Charge transfer with three strictly correlated electrons on 5 sites of a simple cubic lattice

A finite lattice model has three electrons, at most one per site. The sites are A (0,0,0), B (1,0,0), C (0,0,1), D (1,0,1), E (1,0,2). The screened pair energy 200 exp(−r/5)/r is rounded to w = 164, 107, 67, 57 at squared distances r² = 1, 2, 4, 5. For 0 ≤ x ≤ 0.6 the mean occupations are ρ = A 1 − x, B 0.7 − x, C 0.6, D 0.4 + x, E 0.3 + x. A plan is a mixture of configurations (lists of occupied sites) with these means, and V(x) is the least mean repulsion of any plan.

The pair energies are
    B   C   D   E
A 164 164 107  57
B     107 164  67
C         164 107
D             164

Lower bounds. For a potential u on the sites, let c be the least of repulsion minus summed u over the 10 configurations. Averaging over a plan gives V(x) ≥ c + Σ u_i ρ_i(x), a line of slope u_D + u_E − u_A − u_B. Each u below is optimal at the stated x, and a configuration that attains c is in brackets.
1. At x = 0, u = (154, 147, 147, 147, 0) has c = 435 − 448 = −13 (ABC) and Σuρ = 403.9 − 154x, so V ≥ 390.9 − 154x.
2. At x = 0.6, u = (0, 0, 107, 154, 0) has c = 435 − 261 = 174 (ACD) and Σuρ = 125.8 + 154x, so V ≥ 299.8 + 154x.
3. Lines 1 and 2 cross at x ≈ 0.30, where u = (114, 107, 107, 147, 0) has c = 435 − 368 = 67 (ABD) and Σuρ = 311.9 − 74x, so V ≥ 378.9 − 74x.
4. Lines 2 and 3 cross at x ≈ 0.35, where u = (107, 107, 107, 154, 0) has c = 435 − 368 = 67 (ABD) and Σuρ = 307.7 − 60x, so V ≥ 374.7 − 60x.

Upper bounds. At both ends, and wherever the highest line changes, a plan attains it:
x = 0: 0.3 ABC + 0.3 ABE + 0.3 ACD + 0.1 ABD costs 0.3·435 + 0.3·288 + 0.3·435 + 0.1·435 = 390.9.
Lines 1 and 3, x = 12/80 = 0.15: 0.45 ACD + 0.3 ABE + 0.15 BCE + 0.1 ABD costs 0.45·435 + 0.3·288 + 0.15·281 + 0.1·435 = 367.8.
Lines 3 and 4, x = 4.2/14 = 0.3: 0.3 ACD + 0.3 ADE + 0.3 BCE + 0.1 ABD costs 0.3·435 + 0.3·328 + 0.3·281 + 0.1·435 = 356.7.
Lines 4 and 2, x = 74.9/214 = 0.35: 0.4 ADE + 0.25 ACD + 0.25 BCE + 0.1 BCD costs 0.4·328 + 0.25·435 + 0.25·281 + 0.1·435 = 353.7.
x = 0.6: 0.5 CDE + 0.4 ADE + 0.1 BCD costs 0.5·435 + 0.4·328 + 0.1·435 = 392.2.
Mixing neighbouring plans attains it in between, so V is exact throughout. Its greatest sag below its end-to-end chord is 37.96, and relative to that the largest gap was 31% with 2 lines and 1.7% with 3.

At a kink two potentials are optimal, so their difference stops a combination of counts n from fluctuating:
x | slope | in every optimal plan
0.15 | −154 → −74 | n(DE) = 1
0.3 | −74 → −60 | n(D) − n(A) = 0
0.35 | −60 → 154 | n(AB) = 1
For any bias b between −60 and 154, V(x) − bx is least at x = 0.35.